Frustrating spins 3/2 on a pentagonal bipyramid

All 7 sites have spin s = 3/2. H = Σ J Sᵢ·Sⱼ over 15 bonds:
J = 1 on 1–2, 1–6, 1–7, 3–4, 4–6, 4–7, 5–6, 5–7
J = x on 1–5, 2–3, 2–6, 2–7, 3–6, 3–7, 4–5
As x rises from 0, bound the first point x* at which the ground state's total spin changes.

Bounds are rounded outwards (lower ones down, upper ones up), and the intercepts and slopes of the states' lines are rounded up. Percentages come from the printed bounds.

Write H = A + xB. For x ≤ 0, Lieb–Mattis applies to the sublattices {1,4,5} and {2,3,6,7}, of spins 3×3/2 = 9/2 and 4×3/2 = 6, so S = 3/2. Let E be the lowest energy with S = 3/2, and F that of the other 10 sectors. Certified diagonalization (0.1 s) gives, at x = 0:
S | multiplets | energy ≥ | slope ⟨B⟩ ≤
1/2 | 210 | −20.782 | 8.518
3/2 | 364 | −21.769 | 14.609
5/2 | 426 | −20.527 | 13.889
7/2 | 400 | −18.673 | 13.186
9/2 | 315 | −16.121 | 12.626
The 6 sectors left out have energy ≥ −12.777.

Split B into solvable pieces, with S(…) summing spins:
  0.5 S(2,3)·S(6,7) ≥ −0.5×3×(3 + 1) = −6
  0.25 S(2,3,6)² ≥ 0.25×(1/2)×(3/2) = 0.1875; likewise S(2,3,7)²
  S₅·S(1,4) ≥ −(3/2)×(3 + 1) = −6
Pairs in several pieces get their full J: 2×0.5 = 1 on 2–3, 2–6 (and pairs equivalent by symmetry). Subtract the squares' s(s+1) terms, 1.5×3.75 = 5.625. So B ≥ −6 + 2×0.1875 − 6 − 5.625 = −17.25. By Weyl, F ≥ −20.782 − 17.25x while E's state at x = 0 gives E ≤ −21.768 + 14.609x, so x* ≥ 0.986/31.859 ≥ 0.0309.

E and F are concave, so they lie above their chords and below their states' lines ⟨A⟩ + x⟨B⟩. The spin holds while one of E's lines is under F's chords, and has changed once one of F's lines is under E's chords. A coarse scan first finds the spin changed at x = 0.5, so start there.
x = 0.5: E ≥ −17.771 with line −17.312 − 0.915x, and F ≥ −18.125 (S = 1/2) with line −18.56 + 0.873x.
  −21.768 + 14.609x minus F's chord is −0.986 at 0 and 3.6615 at 0.5, so x* ≥ 0.5×0.986/4.6475 ≥ 0.10.
  −18.56 + 0.873x minus E's chord is 3.209 at 0 and −0.3525 at 0.5, so x* ≤ 0.5×3.209/3.5615 ≤ 0.46.
x = 0.3: E ≥ −17.86 with line −18.811 + 3.173x, and F ≥ −18.475 (S = 1/2) with line −19.215 + 2.47x.
  −21.768 + 14.609x minus F's chord is −0.986 at 0 and 1.0897 at 0.3, so x* ≥ 0.3×0.986/2.0757 ≥ 0.142.
  S = 1/2's line from x = 0, −20.781 + 8.518x, minus E's chord is 0.988 at 0 and −0.3656 at 0.3, so x* ≤ 0.3×0.988/1.3536 ≤ 0.219.
x = 0.2: E ≥ −18.956 with line −21.599 + 13.22x, and F ≥ −19.158 (S = 1/2) with line −20.676 + 7.595x.
  −21.599 + 13.22x minus F's chord is −0.817 at 0 and 0.203 at 0.2, so x* ≥ 0.2×0.817/1.02 ≥ 0.1601.
  −20.676 + 7.595x minus E's chord is 1.093 at 0 and −0.201 at 0.2, so x* ≤ 0.2×1.093/1.294 ≤ 0.1690.
x = 0.165: E ≥ −19.4253 with line −21.6734 + 13.6254x, and F ≥ −19.4277 (S = 1/2) with line −20.717 + 7.8147x.
  −21.6734 + 13.6254x minus F's chord is −0.8914 at 0 and 0.002491 at 0.165, so x* ≥ 0.165×0.8914/0.893891 ≥ 0.1645.
  −20.717 + 7.8147x minus E's chord is 1.052 at 0 and −0.0022745 at 0.165, so x* ≤ 0.165×1.052/1.0542745 ≤ 0.1647.

So 0.1645 ≤ x* ≤ 0.1647. The width is 0.12% of the lower end, and Weyl's bound reached 19% of that end. To first order in x, S = 1/2 would cross at (−20.782 + 21.769)/(14.609 − 8.518) ≈ 0.162. Classical spins start to cant near 0.162. Further diagonalization finds a ground state with S = 1/2 at x = 0.165, 0.5, 1, 1.5 and 2; S = 3/2 at x = 3, 5 and 10.